Energy bounds for the spin-3/2 XXZ chain with bonds from the substitution A → AB, B → BBBA

An infinite chain has spins Sₙ of length 3/2 (ħ = 1). A bond of type A adds −2 (SˣₙSˣₙ₊₁ + SʸₙSʸₙ₊₁) − 4 SᶻₙSᶻₙ₊₁ to H, and one of type B adds SˣₙSˣₙ₊₁ + SʸₙSʸₙ₊₁ + 2 SᶻₙSᶻₙ₊₁. The letters are those of the infinite word that A → AB, B → BBBA generates. Bound the ground-state energy per site, e.

Bounds are rounded outwards (lower ones down, upper ones up). Gaps come from the printed bounds.

The word begins ABBBBABBBABBBABBBAABBBBA. The letter counts transform by [[1, 1], [1, 3]], with leading eigenvalue 2 + √2, so A and B have frequencies (2 − √2)/2 and √2/2. Counting longer words in the substituted ones gives theirs likewise. Share each term equally among the windows of three spins that hold it. H is the sum of the windows' operators, so e is at least the mean of their lowest levels.

bonds | frequency | operator | lowest level
AA | (8 − 5√2)/14 | −(Sˣ₁Sˣ₂ + Sʸ₁Sʸ₂) − 2 Sᶻ₁Sᶻ₂ − (Sˣ₂Sˣ₃ + Sʸ₂Sʸ₃) − 2 Sᶻ₂Sᶻ₃ | −9
AB | (3 − √2)/7 | −(Sˣ₁Sˣ₂ + Sʸ₁Sʸ₂) − 2 Sᶻ₁Sᶻ₂ + 0.5 (Sˣ₂Sˣ₃ + Sʸ₂Sʸ₃) + Sᶻ₂Sᶻ₃ | −6.87581
BA | (3 − √2)/7 | 0.5 (Sˣ₁Sˣ₂ + Sʸ₁Sʸ₂) + Sᶻ₁Sᶻ₂ − (Sˣ₂Sˣ₃ + Sʸ₂Sʸ₃) − 2 Sᶻ₂Sᶻ₃ | −6.87581
BB | (−6 + 9√2)/14 | 0.5 (Sˣ₁Sˣ₂ + Sʸ₁Sʸ₂) + Sᶻ₁Sᶻ₂ + 0.5 (Sˣ₂Sˣ₃ + Sʸ₂Sʸ₃) + Sᶻ₂Sᶻ₃ | −4.83831

So e ≥ −6.0377.

On four spins equal shares give −6.0115. Shares may depend on the word, if they still add up along the chain. These optimized and rounded ones do better:

bonds | frequency | operator | lowest level
AAB | (8 − 5√2)/14 | −0.04 (Sˣ₁Sˣ₂ + Sʸ₁Sʸ₂) − 1.44 (Sˣ₂Sˣ₃ + Sʸ₂Sʸ₃) − 3.84 Sᶻ₂Sᶻ₃ + 0.4 (Sˣ₃Sˣ₄ + Sʸ₃Sʸ₄) + 0.02 Sᶻ₃Sᶻ₄ | −8.7592
ABA | (13 − 9√2)/14 | −0.52 (Sˣ₁Sˣ₂ + Sʸ₁Sʸ₂) − 0.16 Sᶻ₁Sᶻ₂ + 0.2 (Sˣ₂Sˣ₃ + Sʸ₂Sʸ₃) + 1.96 Sᶻ₂Sᶻ₃ − 0.52 (Sˣ₃Sˣ₄ + Sʸ₃Sʸ₄) − 0.16 Sᶻ₃Sᶻ₄ | −5.1605
ABB | (−1 + √2)/2 | −0.52 (Sˣ₁Sˣ₂ + Sʸ₁Sʸ₂) − 0.16 Sᶻ₁Sᶻ₂ + 0.32 (Sˣ₂Sˣ₃ + Sʸ₂Sʸ₃) + 1.88 Sᶻ₂Sᶻ₃ + 0.28 (Sˣ₃Sˣ₄ + Sʸ₃Sʸ₄) + 0.1 Sᶻ₃Sᶻ₄ | −4.9340
BAA | (8 − 5√2)/14 | 0.4 (Sˣ₁Sˣ₂ + Sʸ₁Sʸ₂) + 0.02 Sᶻ₁Sᶻ₂ − 1.44 (Sˣ₂Sˣ₃ + Sʸ₂Sʸ₃) − 3.84 Sᶻ₂Sᶻ₃ − 0.04 (Sˣ₃Sˣ₄ + Sʸ₃Sʸ₄) | −8.7592
BAB | (−2 + 3√2)/14 | 0.4 (Sˣ₁Sˣ₂ + Sʸ₁Sʸ₂) + 0.02 Sᶻ₁Sᶻ₂ − 0.96 (Sˣ₂Sˣ₃ + Sʸ₂Sʸ₃) − 3.68 Sᶻ₂Sᶻ₃ + 0.4 (Sˣ₃Sˣ₄ + Sʸ₃Sʸ₄) + 0.02 Sᶻ₃Sᶻ₄ | −8.5211
BBA | (−1 + √2)/2 | 0.28 (Sˣ₁Sˣ₂ + Sʸ₁Sʸ₂) + 0.1 Sᶻ₁Sᶻ₂ + 0.32 (Sˣ₂Sˣ₃ + Sʸ₂Sʸ₃) + 1.88 Sᶻ₂Sᶻ₃ − 0.52 (Sˣ₃Sˣ₄ + Sʸ₃Sʸ₄) − 0.16 Sᶻ₃Sᶻ₄ | −4.9340
BBB | (1 + 2√2)/14 | 0.28 (Sˣ₁Sˣ₂ + Sʸ₁Sʸ₂) + 0.1 Sᶻ₁Sᶻ₂ + 0.44 (Sˣ₂Sˣ₃ + Sʸ₂Sʸ₃) + 1.8 Sᶻ₂Sᶻ₃ + 0.28 (Sˣ₃Sˣ₄ + Sʸ₃Sʸ₄) + 0.1 Sᶻ₃Sᶻ₄ | −4.7506

So e ≥ −5.9705.

From above, cut the chain into blocks in symmetrized ground states, so that cut bonds average to zero. For example, open blocks have ground energies −9.000 for A, −5.303 for B, −22.741 for AAB, −22.654 for ABA, −18.518 for ABB, −18.495 for BAB and −14.419 for BBB. Optimized cuts give e ≤ −3.416 for blocks of up to 2 spins, −4.720 for 4, −5.150 for 6 and −5.371 for 8. With up to six, the main blocks are BBABB (24% of the spins), ABBBA (24%) and BBAAB (16%). After 5 substitutions A and B become blocks of 232 and 560 spins that tile the chain with the frequencies of A and B. On them, matrix-product states of bond dimension 16 have energies of at most −1378.37 and −3329.12, so the mean energy over the mean length gives e ≤ −5.944.

In the optimized lower bounds below, each window may pass to the next any operator on their common spins, which can beat the shares printed above. A gap is the distance to −5.944, as a fraction of |e| ≈ 5.944.

spins | words | equal shares | gap | optimized | gap | time
3 | 4 | −6.0377 | 1.6% | −5.988 | 0.74% | 0.6 s
4 | 7 | −6.0115 | 1.1% | −5.967 | 0.39% | 5 s

Hence −5.967 ≤ e ≤ −5.944. The lower bound comes from the optimized windows of four spins in this table, by a separate certificate that is not printed.